A Schur complement for the three-state quantum Potts model on an open chain of three sites

The bonds ⟨ij⟩ are 1–2, 2–3. Each site has one of three colours. A bond with equal colours has energy J, and each change of one site's colour has amplitude −h. Enclose the lowest eigenvalue E₀ for
  (a) J = 4; h = 1
  (b) J = −3; h = 1
  (c) J = −6; h = 1 on site 2 and 3 elsewhere
  (d) J = −1; h = 1

Bounds, including intermediate ones, are rounded outwards (lower ones down, upper ones up). Percentages come from the rounded numbers as printed.

(a) No off-diagonal element is positive, so by Perron–Frobenius some ground state is nonnegative and has every symmetry. Up to the site permutation (1 3), and renaming the colours, the amplitudes (with their weights) are ψ₁ on AAA (3), ψ₂ on AAB (12), ψ₃ on ABA (6), ψ₄ on ABC (6). The weight w counts the configurations that share an amplitude. H is symmetric for the squared norm Σ wψ², and ⟨H⟩ = Σ wψ(Hψ)/Σ wψ². On the amplitudes, H acts as
  (Hψ)₁ = 8ψ₁ − 4ψ₂ − 2ψ₃
  (Hψ)₂ = −ψ₁ + 2ψ₂ − ψ₃ − 2ψ₄
  (Hψ)₃ = −ψ₁ − 2ψ₂ − ψ₃ − 2ψ₄
  (Hψ)₄ = −4ψ₂ − 2ψ₃

Single out ψ₃, which has the lowest diagonal entry. Call its index a, and write Hₐₖ for the coefficient of ψₖ in (Hψ)ₐ. The block Q of the other amplitudes has no positive off-diagonal element. So for any positive vector u, it exceeds the diagonal matrix of the ratios dₖ = (Qu)ₖ/uₖ by a sum of squares. Eliminating those amplitudes then proves H ≥ E, if E is below every dₖ and Σₖ HₐₖHₖₐ/(dₖ − E) ≤ Hₐₐ − E. With u = (1, …, 1) the ratios are 4, −1, −4, and E = −5.17 passes:
  2/(4 + 5.17) + 2/(−1 + 5.17) + 4/(−4 + 5.17) ≤ 4.1166 ≤ −1 + 5.17 = 4.17.

With u = (4, 6, 11) the ratios are 2, −7/3, −24/11, and E = −4.27 passes:
  2/(2 + 4.27) + 2/(−7/3 + 4.27) + 4/(−24/11 + 4.27) ≤ 3.2673 ≤ −1 + 4.27 = 3.27.

For an upper bound, ψ = (4, 6, 12, 11) has Hψ = (−16, −26, −50, −48) and ⟨H⟩ = (−192 − 1872 − 3600 − 3168)/(48 + 432 + 864 + 726) = −64/15 ≤ −4.2666. Second-order perturbation theory, Hₐₐ − Σₖ HₐₖHₖₐ/(Hₖₖ − Hₐₐ), gives −1 − 2/9 − 2/3 − 4 ≈ −5.889, provably too low.

Hence −4.27 ≤ E₀ ≤ −4.2666, a gap of 0.080% of the trial energy's depth below the best unsymmetrized configuration (at 0). Numerically (uncertified) E₀ ≈ −4.26844, so the upper bound has 54% of the slack.

(b) Now
  (Hψ)₁ = −6ψ₁ − 4ψ₂ − 2ψ₃
  (Hψ)₂ = −ψ₁ − 5ψ₂ − ψ₃ − 2ψ₄
  (Hψ)₃ = −ψ₁ − 2ψ₂ − ψ₃ − 2ψ₄
  (Hψ)₄ = −4ψ₂ − 2ψ₃

Single out ψ₁. With u = (1, …, 1) the ratios are −8, −5, −6, and E = −9.39 passes:
  4/(−8 + 9.39) + 2/(−5 + 9.39) ≤ 3.3333 ≤ −6 + 9.39 = 3.39.

With u = (3, 2, 2) the ratios are −7, −6, −8, and E = −8.86 passes:
  4/(−7 + 8.86) + 2/(−6 + 8.86) ≤ 2.8499 ≤ −6 + 8.86 = 2.86.

For an upper bound, ψ = (23, 12, 8, 7) has Hψ = (−202, −105, −69, −64) and ⟨H⟩ = (−13938 − 15120 − 3312 − 2688)/(1587 + 1728 + 384 + 294) ≤ −8.7798. Second-order perturbation theory gives −6 − 4 − 2/5 = −10.4, provably too low.

Hence −8.86 ≤ E₀ ≤ −8.7798, a gap of 2.9% of the trial energy's depth below the best unsymmetrized configuration (at −6). Numerically E₀ ≈ −8.7811, so the lower bound has 98% of the slack.

(c) Now
  (Hψ)₁ = −12ψ₁ − 12ψ₂ − 2ψ₃
  (Hψ)₂ = −3ψ₁ − 10ψ₂ − 3ψ₃ − 4ψ₄
  (Hψ)₃ = −ψ₁ − 6ψ₂ − ψ₃ − 6ψ₄
  (Hψ)₄ = −8ψ₂ − 6ψ₃

Single out ψ₁. With u = (1, …, 1) the ratios are −17, −13, −14, and E = −21.12 passes:
  36/(−17 + 21.12) + 2/(−13 + 21.12) ≤ 8.9842 ≤ −12 + 21.12 = 9.12.

With u = (3, 2, 2) the ratios are −44/3, −16, −18, and E = −19.7 passes:
  36/(−44/3 + 19.7) + 2/(−16 + 19.7) ≤ 7.6929 ≤ −12 + 19.7 = 7.7.

For an upper bound, ψ = (9, 5, 3, 3) has Hψ = (−174, −98, −60, −58) and ⟨H⟩ = (−4698 − 5880 − 1080 − 1044)/(243 + 300 + 54 + 54) = −4234/217 ≤ −19.5115. Second-order perturbation theory gives −12 − 18 − 2/11 ≈ −30.182, provably too low.

Hence −19.7 ≤ E₀ ≤ −19.5115, a gap of 2.5% of the trial energy's depth below the best unsymmetrized configuration (at −12). Numerically E₀ ≈ −19.5139, so the lower bound has 99% of the slack.

(d) Now
  (Hψ)₁ = −2ψ₁ − 4ψ₂ − 2ψ₃
  (Hψ)₂ = −ψ₁ − 3ψ₂ − ψ₃ − 2ψ₄
  (Hψ)₃ = −ψ₁ − 2ψ₂ − ψ₃ − 2ψ₄
  (Hψ)₄ = −4ψ₂ − 2ψ₃

Single out ψ₂. With u = (1, …, 1) the ratios are −4, −4, −2, and E = −6.81 passes:
  4/(−4 + 6.81) + 2/(−4 + 6.81) + 8/(−2 + 6.81) ≤ 3.7985 ≤ −3 + 6.81 = 3.81.

With u = (7, 5, 5) the ratios are −24/7, −22/5, −2, and E = −6.75 passes:
  4/(−24/7 + 6.75) + 2/(−22/5 + 6.75) + 8/(−2 + 6.75) ≤ 3.7396 ≤ −3 + 6.75 = 3.75.

For an upper bound, ψ = (7, 6, 5, 5) has Hψ = (−48, −40, −34, −34) and ⟨H⟩ = (−1008 − 2880 − 1020 − 1020)/(147 + 432 + 150 + 150) = −1976/293 ≤ −6.7440. Second-order perturbation theory gives −3 − 4 − 1 − 8/3 ≈ −10.667, provably too low.

Hence −6.75 ≤ E₀ ≤ −6.7440, a gap of 0.13% of the trial energy's depth below the best unsymmetrized configuration (at −2). Numerically E₀ ≈ −6.74494, so the lower bound has 84% of the slack.